The ground-state spin of spins 5/2 on a ring of 13 with second-neighbour bonds

All 13 sites have spin s = 5/2. H = Σ J Sᵢ·Sⱼ over 26 bonds:
J = 4 on 1–2, 1–13, 2–3, 3–4, 4–5, 5–6, 6–7, 7–8, 8–9, 9–10, 10–11, 11–12, 12–13
J = 3 on 1–3, 1–12, 2–4, 2–13, 3–5, 4–6, 5–7, 6–8, 7–9, 8–10, 9–11, 10–12, 11–13
Without diagonalizing, which total spin from 1/2 to 65/2 has the least energy E(S)? M is the total Sᶻ.

Bounds, including those in the coupled state's steps, are rounded outwards (lower ones down, upper ones up). Differences and the percentage come from the printed bounds.

Lieb–Mattis fails on the loop 1–2–3–1, with its 3 antiferromagnetic bonds. A best collinear state turns 2, 3, 6, 9, 12 down and frustrates 1–13, 2–3, 4–5, 5–7, 7–8, 8–10, 10–11, 11–13, for an energy −568.75 + 2×181.25 = −206.25 and |M| = 15/2. Others tie with it at |M| = 5/2.

S(A) sums the spins on the sites A, and a ⊗ b → c gives the sizes of two spins and of their sum. In a coupled state Sᵢ acts as gᵢS(A) (projection theorem), with g = 1 at first. Joining A to B adds the energy K times the product S(A)·S(B), where K = Σ J gᵢgⱼ over the bonds between them:
  Align S(1,11) to 5: g = 1/2.
  Align S(2,12) to 5: g = 1/2.
  Align S(3,10,13) to 15/2: g = 1/3.
  Align S(4,8) to 5: g = 1/2.
  Align S(5,9) to 5: g = 1/2.
  S(5,9) with S₇, 5 ⊗ 5/2 → 5/2: product (8.75 − 30 − 8.75)/2 = −15, K = 2×3×(1/2) = 3, energy −45; g scales by (30 − 15)/8.75 = 12/7 and −5/7.
  S(4,8) with S₆, 5 ⊗ 5/2 → 5/2: product (8.75 − 30 − 8.75)/2 = −15, K = 2×3×(1/2) = 3, energy −45; g scales by (30 − 15)/8.75 = 12/7 and −5/7.
  S(1,11) with S(4,6,8), 5 ⊗ 5/2 → 15/2: product (63.75 − 30 − 8.75)/2 = 12.5, K = 0, energy 0; g scales by (30 + 12.5)/63.75 = 2/3 and 1/3.
  S(2,12) with S(5,7,9), 5 ⊗ 5/2 → 15/2: product (63.75 − 30 − 8.75)/2 = 12.5, K = 0, energy 0; g scales by (30 + 12.5)/63.75 = 2/3 and 1/3.
  S(1,4,6,8,11) with S(2,5,7,9,12), 15/2 ⊗ 15/2 → 8: product (72 − 63.75 − 63.75)/2 = −27.75, K = 2×4×(1/3)×(1/3) + 3×(1/3)×(1/3) + 2×3×(2/7)×(1/3) + 2×4×(2/7)×(2/7) + 2×4×(−5/21)×(2/7) + 4×(−5/21)×(−5/21) = 313/147, energy < −59.08; g scales by 1/2 and 1/2.
  S(1,2,4…9,11,12) with S(3,10,13), 8 ⊗ 15/2 → 1/2: product (0.75 − 72 − 63.75)/2 = −67.5, K = 4×3×(1/6)×(1/3) + 4×4×(1/6)×(1/3) + 2×4×(1/7)×(1/3) + 2×3×(1/7)×(1/3) = 20/9, energy −150.
So min E ≤ −2×45 − 59.08 − 150 = −299.08, with S = 1/2. A matrix-product state certifies E(1/2) ≤ −341.85. Any sector with a lower bound above that is out.

Split H − 19M into solvable pieces and their symmetry images, whose minima add up to a lower bound. M′ is a piece's own M:
  S₁·S₃ − 2M′ is least at 5/2 ⊗ 5/2 → 1: −7.75 − 2×1 = −9.75 [13 images]
  S(1,2,3)² − 5M′ is least at spin 3/2: 3.75 − 5×(3/2) = −3.75 [13 images]
Bonds in several pieces get their full J: 2×2 = 4 on 1–2; 2 + 1 = 3 on 1–3 (and bonds equivalent by symmetry). The pieces' fields total 3×5 + 2×2 = 19 on every site. Subtract the squares' s(s+1) terms, 341.25. The sum is −13×9.75 − 13×3.75 − 341.25 = −516.75, so at M = S, E(S) ≥ −516.75 + 19S. That reaches −341.85 at S ≈ 9.21, and excludes S ≥ 19/2.

A moment bound minimizes ⟨H⟩ requiring only ⟨O†O⟩ ≥ 0 for spin polynomials O of a given degree (at degree 3, scalars and vectors on connected sites), and that S² acts as S(S+1) in the moments used. Optimality adds two facts about a sector's lowest state: ⟨[H, Sᵢ·Sⱼ×Sₖ]⟩ = 0, and ⟨[O, [H, O]]⟩ ≥ 0 for O = Σ c Sᵢ·Sⱼ. Certified bounds on E(S) (costs are for S = 1/2), with a dash where one wasn't run:
S | multiplets | degree 1 (6 moments, <0.1 s) ≥ | degree 2 (153, 0.2 s) ≥ | + optimality (153, 0.3 s) ≥ | + degree 3 (915, 2 s) ≥ | trial ≤
1/2 | 2.1×10⁷ | −416.16 | −347.29 | −346.36 | −342.84 | −341.85
3/2 | 4.0×10⁷ | −413.70 | −344.82 | −343.89 | −340.44 | −339.13
5/2 | 5.6×10⁷ | −409.60 | −340.65 | – | – | –
7/2 | 6.9×10⁷ | −403.86 | −334.77 | – | – | –
9/2 | 7.7×10⁷ | −396.48 | −327.18 | – | – | –
11/2 | 8.1×10⁷ | −387.45 | −317.87 | – | – | –
13/2 | 8.0×10⁷ | −376.79 | −306.85 | – | – | –
15/2 | 7.6×10⁷ | −364.49 | −294.14 | – | – | –
17/2 | 6.9×10⁷ | −350.54 | −279.73 | – | – | –
The spins not listed are already excluded.

Degree 1 removes none; degree 2 removes S = 5/2 to 17/2; optimality removes none; degree 3 removes S = 3/2. E(1/2) is enclosed to 0.99 (0.29% of 341.85). So the ground state has S = 1/2, and not the collinear 5/2 or 15/2. The lowest level of another spin lies between −340.65 + 341.85 = 1.2 and −339.13 + 342.84 = 3.71 higher.

Uncertified, symmetrized ⟨Sᵢ·Sⱼ⟩ at S = 1/2 in the last relaxation (trial state in brackets), for one bond of each symmetry class: −2.71 (−2.70) on 1–2, −5.18 (−5.16) on 1–3.